Weighted clusters for the spin-1/2 Heisenberg model in a field on the centred pyrochlore lattice, J = (1, 1), h = 2.5

Spins 1/2 sit on the infinite centred pyrochlore lattice (an extra site inside every tetrahedron). Its 3D cell has six sites (A1 to A4, B1, B2), and A2(0,1,0) is A2 shifted by (0,1,0) cells. Each cell's 20 bonds form two symmetry classes:
class 1, J₁ = 1: A1–A2, A1–A2(0,1,0), A1–A3, A1–A3(1,0,0), A1–A4, A1–A4(0,0,−1), A2–A3, A2–A3(1,−1,0), A2–A4, A2–A4(0,−1,−1), A3–A4, A3–A4(−1,0,−1) (making a connected net)
class 2, J₂ = 1: A1–B1, A1–B2, A2–B1(0,−1,0), A2–B2, A3–B1(−1,0,0), A3–B2, A4–B1(0,0,1), A4–B2 (spokes, making a connected net)
H = Σ J Sᵢ·Sⱼ − h Σ Sᶻᵢ counts each bond once, with h = 2.5 and ħ = 1. Bound the ground-state energy per site, e.

Bounds are rounded outwards (lower ones down, upper ones up), and the levels in the term-by-term sum down. Unless stated otherwise, gaps and percentages come from the printed numbers.

Let c₁, c₂ be the means of ⟨S·S⟩ over each class and m(A), m(B) those of ⟨Sᶻ⟩ over each letter's sites. Then e = 2c₁ + (4/3)c₂ − (5/3)m(A) − (5/6)m(B). Let each bond take the field 0.3125 |J| from an A site and 0.625 |J| from a B site. One bond splits by its total Sᶻ, with levels −0.75, 0.25, −0.0625, 0.5625 in class 1; −0.25 ± √(0.5² + 0.15625²), −0.21875, 0.71875 in class 2. Term by term, e ≥ −2 × 0.75 − (4/3) × 0.7739 > −2.5319.

Any state bounds e from above. These repeat a unit along the given cell vectors, perhaps with commuting or disjoint gates on top, so that interval arithmetic can evaluate them on the infinite lattice.
optimized unit | repeated by | e ≤
six unentangled spins | (1,0,0) (0,1,0) (0,0,1) | −0.6770
six spins with 20 commuting gates exp(−iθSᶻSᶻ), one a bond, in local axes | (1,0,0) (0,1,0) (0,0,1) | −0.7723
one 16-site and one 8-site cluster | (1,1,1) (1,0,2) (1,−1,−1) | −0.7566
one 16-site and one 8-site cluster joined by four 4-site gates | (1,1,1) (1,−1,1) (1,−1,−1) | −0.7884

For Anderson's cluster bound, spread one cell's total couplings, 12 for c₁, 8 for c₂, −10 for m(A) and −5 for m(B), over the matching terms in a cluster, to make an operator W. Averaged over its symmetry copies, ⟨W⟩ = 6e in the ground state, so e ≥ λ/6 for its lowest eigenvalue λ. The weights can be tuned, and other terms added with weights that cancel over equivalent places, since neither changes that average. These are six of 49 clusters tried with tuned weights, each the best trade-off of bound and simplicity in its size range, except IV, picked as a weaker contrast:
I, B1 with its four neighbours: B1, A1, A2(0,1,0), A3(1,0,0), A4(0,0,−1)
II, a tetrahedron with three of its 13 neighbours: A1, A2, A4, B2, A3, A1(0,−1,0), A4(0,−1,−1)
III, A1 with its eight neighbours: A1, B1, B2, A2, A3, A4, A2(0,1,0), A3(1,0,0), A4(0,0,−1)
IV, B1 with its four neighbours and four further sites: B1, A1, A2(0,1,0), A3(1,0,0), A4(0,0,−1), B2, B2(1,0,0), B2(0,1,0), B2(0,0,−1)
V, a class-1 bond with ten of its eleven neighbours: A1, A2, A3, A4, B1, B1(0,−1,0), A1(0,−1,0), A2(0,1,0), A3(1,0,0), A4(0,0,−1), A3(1,−1,0), A4(0,−1,−1)
VI, a class-1 bond with ten of its eleven neighbours and two further sites: A1, A2, A3, A4, B1, B1(0,−1,0), A1(0,−1,0), A2(0,1,0), A3(1,0,1), A4(−1,0,−1), A3(1,0,0), A4(0,0,−1), A3(1,−1,0), A4(0,−1,−1)

The table has certified lower bounds on e, with the number of free weights in brackets. The gap is from a row's best bound to the best trial state's energy, relative to that energy's magnitude, 0.7884.
cluster | sites | bonds by class | equal weights | tuned weights | added pair terms | added three-site terms | gap | seconds
I | 5 | 6+4 | −0.9167 | none free | none free | none free | 16% | <0.1
II | 7 | 9+4 | −1.0765 | −0.8875 (10) | −0.8868 (26) | −0.8779 (71) | 11% | 0.6
III | 9 | 12+8 | −0.9422 | −0.8682 (3) | −0.8663 (7) | −0.8662 (14) | 9.9% | 1
IV | 9 | 6+8 | −0.9819 | −0.9167 (2) | −0.9167 (4) | −0.9167 (5) | 16% | 1
V | 12 | 18+8 | −0.9716 | −0.8578 (11) | −0.8553 (35) | −0.8485 (126) | 7.6% | 34
VI | 14 | 20+8 | −1.0034 | −0.8573 (13) | −0.8552 (53) | not run | 8.5% | 36
On V, tuned weights close 62% of the gap from −0.9716, added pair terms 1.4% and added three-site terms 3.7%. The 7 sites of II beat the 9 of IV by 0.0388.

Number the sites of V from 1 to 12. Each row's terms share its weight evenly.
for | terms | equal weight | mean in a ground state of that W | tuned weight
c₁ | 1–2 | 2/3 | 0.113 | 1.099
c₁ | 1–3, 1–4, 2–3, 2–4 | 8/3 | −0.316 | 2.543
c₁ | 1–8, 2–7 | 4/3 | −0.169 | 1.64
c₁ | 1–9, 1–10, 2–11, 2–12 | 8/3 | −0.169 | 3.279
c₁ | 3–4 | 2/3 | 0.250 | 0.343
c₁ | 7–11, 7–12, 8–9, 8–10 | 8/3 | −0.250 | 2.064
c₁ | 9–10, 11–12 | 4/3 | −0.250 | 1.032
c₂ | 1–5, 2–6 | 2 | −0.285 | 2.239
c₂ | 5–8, 6–7 | 2 | 0.077 | 1.92
c₂ | 5–9, 5–10, 6–11, 6–12 | 4 | 0.077 | 3.841
m(A) | 1, 2 | −2 | −0.306 | −3.605
m(A) | 3, 4 | −2 | 0.438 | −0.563
m(A) | 7, 8 | −2 | 0.129 | −1.944
m(A) | 9, 10, 11, 12 | −4 | 0.129 | −3.888
m(B) | 5, 6 | −5 | 0.481 | −5
Equal weights let m(A) be −0.306 on site 1 but 0.438 on the equivalent site 3. Tuning gives these two terms the weights −1.8 and −0.28, and both means become 0.110 in a mixture of the tuned W's lowest states. For total Sᶻ = 0, 1, 2, 3, 4, W's lowest levels are −5.0453, −5.1092, −5.1465, −5.1464, −5.1211, and no other sector goes below the least of them. With these rounded weights, interval Cholesky factorization proves W ≥ −5.1465, so e ≥ −0.8578.

That optimum still tells apart operators that the lattice makes equivalent. Added terms equalize the sets (a), (b) and (c) in turn, each the best of up to four tried, using nine of the 24 further free weights.
set | added terms | mean just before its turn | weight
(a) | Sᶻ₁Sᶻ₂ | −0.052 | 0.458
(a) | Sᶻ₁Sᶻ₃, Sᶻ₁Sᶻ₄, Sᶻ₂Sᶻ₃, Sᶻ₂Sᶻ₄ | −0.038 | 1.259
(a) | Sᶻ₁Sᶻ₈, Sᶻ₂Sᶻ₇ | −0.040 | −0.288
(a) | Sᶻ₁Sᶻ₉, Sᶻ₁Sᶻ₁₀, Sᶻ₂Sᶻ₁₁, Sᶻ₂Sᶻ₁₂ | −0.040 | −0.577
(a) | Sᶻ₃Sᶻ₄ | −0.037 | 0.346
(a) | Sᶻ₇Sᶻ₁₁, Sᶻ₇Sᶻ₁₂, Sᶻ₈Sᶻ₉, Sᶻ₈Sᶻ₁₀ | −0.048 | −0.799
(a) | Sᶻ₉Sᶻ₁₀, Sᶻ₁₁Sᶻ₁₂ | −0.048 | −0.399
(b) | Sᶻ₁Sᶻ₁₁, Sᶻ₁Sᶻ₁₂, Sᶻ₂Sᶻ₉, Sᶻ₂Sᶻ₁₀ | 0.030 | 0.171
(b) | Sᶻ₃Sᶻ₇, Sᶻ₄Sᶻ₇, Sᶻ₃Sᶻ₈, Sᶻ₄Sᶻ₈ | 0.010 | −0.085
(b) | Sᶻ₃Sᶻ₁₀, Sᶻ₃Sᶻ₁₂, Sᶻ₄Sᶻ₉, Sᶻ₄Sᶻ₁₁ | 0.010 | −0.086
(c) | Sᶻ₂Sᶻ₈, Sᶻ₁Sᶻ₇ | 0.041 | 0.086
(c) | Sᶻ₃Sᶻ₉, Sᶻ₃Sᶻ₁₁, Sᶻ₄Sᶻ₁₀, Sᶻ₄Sᶻ₁₂ | 0.015 | −0.086
The 15 earlier weights are now 1.038, 2.556, 1.62, 3.239, 0.338, 2.139, 1.07, 2.168, 1.944, 3.888, −3.811, −0.888, −1.767, −3.534, −5. With this rounding, W ≥ −5.1347, so e ≥ −0.8558, a gain of 0.002. With unrounded weights, the three steps bring 73%, 14% and 13% of the gain. The table's −0.8553 comes from a separate certificate, with all 35 free weights tuned to seven decimals.

The best lower bound is the table's entry for V with added three-site terms, whose certificate isn't printed. So −0.8485 ≤ e ≤ −0.7884, which is 0.1114 to 0.1715 below the unentangled state's −0.6770.
uncertified mean | optimum of cluster V | best trial state | difference × coefficient in e
c₁ | −0.1531 | −0.1087 | 0.0888
c₂ | 0.0378 | 0.0421 | 0.0057
m(A) | 0.1142 | 0.1358 | −0.0360
m(B) | 0.4828 | 0.4811 | 0.0014
The last column adds up to 0.0599, which differs from cluster V's gap of 0.0601 owing to rounding.

Retuning cluster V, without added terms, at other values of h gives these bounds, beside its uncertified means:
h | e ≥ | c₁ | c₂ | m(A) | m(B)
1 | −0.5932 | −0.16 | −0.11 | 0.04 | 0.31
1.5 | −0.6651 | −0.17 | −0.07 | 0.04 | 0.39
2 | −0.7490 | −0.17 | −0.02 | 0.06 | 0.45
3 | −0.9838 | −0.14 | 0.07 | 0.14 | 0.50
3.5 | −1.1395 | −0.06 | 0.13 | 0.27 | 0.50
4.5 | −1.4880 | −0.04 | 0.14 | 0.29 | 0.50
Used as a trial state at another h, the original ground state has energy e + (−(2/3)m(A) − (1/3)m(B))(h − 2.5), which can't be below that row's bound. Since e ≤ −0.7884, h = 4.5 gives (2/3)m(A) + (1/3)m(B) ≤ (−1.4880 + 0.7884)/(−2) ≤ 0.350 and h = 1 gives (2/3)m(A) + (1/3)m(B) ≥ (−0.5932 + 0.7884)/1.5 ≥ 0.130.